Bosons at fillings 1/2, 3/2 and 10 of the lowest Landau level, with Yukawa repulsion and a contact force

Spinless bosons on the infinite plane are confined to the lowest Landau level, with ν particles per flux quantum. Lengths are in magnetic lengths. The pair potential is v(r) = 2 exp(−r)/r, with transform v̂(k) = 2 × 2π/√(k² + 1). A contact force adds the pseudopotential V₀ = 1. We bound ε, the least interaction energy per particle less the uniform mean field, in this projected model.

Bounds are rounded outwards: lower ones and their terms down, and upper ones (the trial states' energies) up. Gaps and percentages come from the printed numbers.

The guiding centres Rⱼ have a structure factor s = ⟨|Σⱼ exp(ik·Rⱼ)|²⟩/N ≥ 0, averaged over angles and without the mean density's peak. Write x = k² and [f] = ∫s f exp(−x/2) dx. A particle has on average aₘ = 2ν − 2(−1)ᵐ + [Lₘ] ≥ 0 partners of relative angular momentum m, with Laguerre's Lₘ(x). The statistics make aₘ = 0 for odd m. With U = 1 + v̂/(4π), ε = ε₀ + [U]/2, where ε₀ = −½∫U exp(−x/2) dx = −1.6557, rounded down. Since s ≥ 0, any W ≤ U has [W] ≤ [U]. A certificate is a W whose moment the constraints bound from below. Interval arithmetic proves each inequality for all x > 0.

ν = 1/2.
W = 1.58L₀ + 0.05L₁ = 1.63 − 0.05x ≤ U

x | 0.5 | 1 | 2 | 4 | 7 | 10 | 15
U | 1.816 | 1.707 | 1.577 | 1.447 | 1.354 | 1.302 | 1.250
W | 1.605 | 1.580 | 1.530 | 1.430 | 1.280 | 1.130 | 0.880

So [W] = 3.06 − 3.26ν + 1.58a₀, and ε ≥ −1.6557 + 0.7150 = −0.9407.

ν = 3/2.
W = −0.24L₁ + 0.03L₃ = −0.21 + 0.15x + 0.09x²/2 − 0.03x³/6 ≤ U

x | 0.5 | 1 | 2 | 4 | 7.4 | 10 | 15
U | 1.816 | 1.707 | 1.577 | 1.447 | 1.345 | 1.302 | 1.250
W | −0.124 | −0.020 | 0.230 | 0.790 | 1.338 | 0.790 | −4.710

So [W] = 0.42 + 0.42ν, and ε ≥ −1.656 + 0.525 = −1.131.

ν = 10. Use the same certificate.

So [W] = 0.42 + 0.42ν, and ε ≥ −1.656 + 2.310 = 0.654.

From above, a condensate with one vortex in each cell of area 2π has ε = νΣU(G²) exp(−G²/2), over nonzero reciprocal vectors. The triangular lattice's first shells, of six each, have G² = 4π/√3 times 1, 3 and 4, where U = 1.348, 1.210 and 1.183. The table sums all shells, unrounded. Laughlin's 1/p state has aₘ = 0 for m < p, so its energy is at most the largest that the constraints then allow.

State | ν = 1/2 | ν = 3/2 | ν = 10
triangular vortex lattice | 0.108 | 0.33 | 2.16
square vortex lattice | 0.124 | 0.37 | 2.47
Laughlin fluid | −0.851 (1/2) | – | –
domains of Laughlin's 1/2 and a vortex lattice | – | 0.63 (lattice at ν = 7/4) | –

Optimized lower bounds follow, first from the pair constraints up to a given m, and last with one group of them left out.

Constraints | ν = 1/2 | ν = 3/2 | ν = 10 | Time
s ≥ 0 alone | −1.656 | −1.66 | −1.66 | –
m ≤ 1 | −0.933 | −1.66 | −1.66 | 0.02 s
m ≤ 3 | −0.933 | −1.13 | 0.66 | 0.03 s
m ≤ 5 | −0.929 | −1.08 | 0.74 | 0.03 s
m ≤ 7 | −0.928 | −1.08 | 0.74 | 0.04 s
m ≤ 11 | −0.927 | −1.07 | 0.75 | 0.06 s
m ≤ 15 | −0.927 | −1.07 | 0.75 | 0.08 s
m ≤ 19 | −0.927 | −1.07 | 0.75 | 0.08 s
m ≤ 19 without the statistics' zeros | −0.932 | −1.66 | −1.66 | –
m ≤ 19 without aₘ ≥ 0 | −1.334 | −1.12 | 0.71 | –

With gaps relative to |ε₀|:
At ν = 1/2, −0.927 ≤ ε ≤ −0.851 (4.6%).
At ν = 3/2, −1.07 ≤ ε ≤ 0.33 (85%).
At ν = 10, 0.75 ≤ ε ≤ 2.16 (85%).

The first amplitudes at the relaxations' optima are uncertified, and 0 means under 0.0005.

m | 0 | 2 | 4 | 6
pseudopotential Vₘ | 1.76 | 0.0499 | 0.0122 | 0.00425
ν = 1/2: aₘ with pair constraints | 0 | 1.58 | 5.18 | 0
ν = 3/2: aₘ with pair constraints | 1.87 | 10.47 | 0 | 8.32
in the best trial state | 3.48 | 9.20 | 0 | 12.86
ν = 10: aₘ with pair constraints | 21.58 | 62.65 | 0 | 80.25
in the best trial state | 23.19 | 61.31 | 0 | 85.71